Two-mode Rabi model: can a converged truncation be trusted?

A doublet (σz = ±1, σ₊ = σ₋† = |↑⟩⟨↓|) couples to untruncated oscillators a and b. In units of a's quantum,
H = a†a + b†b + 10σz + 1.2(ab + a†b†)(σ₊ + σ₋).
Among the states that H connects to |0,1,↓⟩ (no quanta in a, one in b), the lowest level seems to settle when a few are kept. Is that plateau the sector's ground energy?

Bounds are rounded outwards (lower ones down, upper ones up).

abσ₊ annihilates |0,1,↓⟩, and a†b†σ₊ and a†b†σ₋ alternately generate |0,1,↓⟩, |1,2,↑⟩, |2,3,↓⟩, |3,4,↑⟩, |4,5,↓⟩, …. In this chain d(n) = ⟨n|H|n⟩ and β(n) = ⟨n−1|H|n⟩², counting sites from 0.
|2j,2j+1,↓⟩: d(2j) = 2j + (2j+1) − 10 = 4j − 9, β(2j) = 1.44(2j+1)(2j).
|2j+1,2j+2,↑⟩: d(2j+1) = (2j+1) + (2j+2) + 10 = 4j + 13, β(2j+1) = 1.44(2j+2)(2j+1).
Thus d = −9, 13, −5, 17, −1, 21, 3, 25, … and β = 0, 2.88, 8.64, 17.28, 28.8, 43.2, 60.48, 80.64, ….

Cut after sites 1, 2, 3, 4, 6 and 8, the chain gives the upper bounds −9.130139, −9.143580, −9.146433, −9.146992, −9.147180 and −9.147197.

Further along, a flat wave of alternating sign has about this energy:
n | (d(n) + d(n+1))/2 | β(n+1) | β(n+2) | mean d minus both √β
2 | 6 | 17.28 | 28.8 | −3.52
4 | 10 | 43.2 | 60.48 | −4.35
10 | 22 | 190.08 | 224.64 | −6.77
20 | 42 | 665.28 | 728.64 | −10.8
40 | 82 | 2479.68 | 2600.64 | −18.8
100 | 202 | 14834.88 | 15128.64 | −42.8
200 | 402 | 58466.88 | 59048.64 | −82.8

Far out, d grows as 4j and √β as 2.4j. Put the amplitudes 1, −1, … on the 10 sites from n = 2j, which have nine links between them. The energy is (Σd − 2Σ√β)/10:
j | Σd | Σ√β ≥ | energy ≤
5 | 300 | 167.31 | −3.4
25 | 1100 | 599.37 | −9.8
50 | 2100 | 1139.38 | −17.8
100 | 4100 | 2219.39 | −33.8
500 | 20100 | 10859.39 | −161.8
Its leading term is (4 − 18·2.4/10)j ≈ −0.320j, which tends to −∞. So H has no lower bound in this sector, and −9.147197 is not a ground-state energy.

Longer cuts give −9.147200 after site 18, −10.57 after site 30 and −21 after site 60.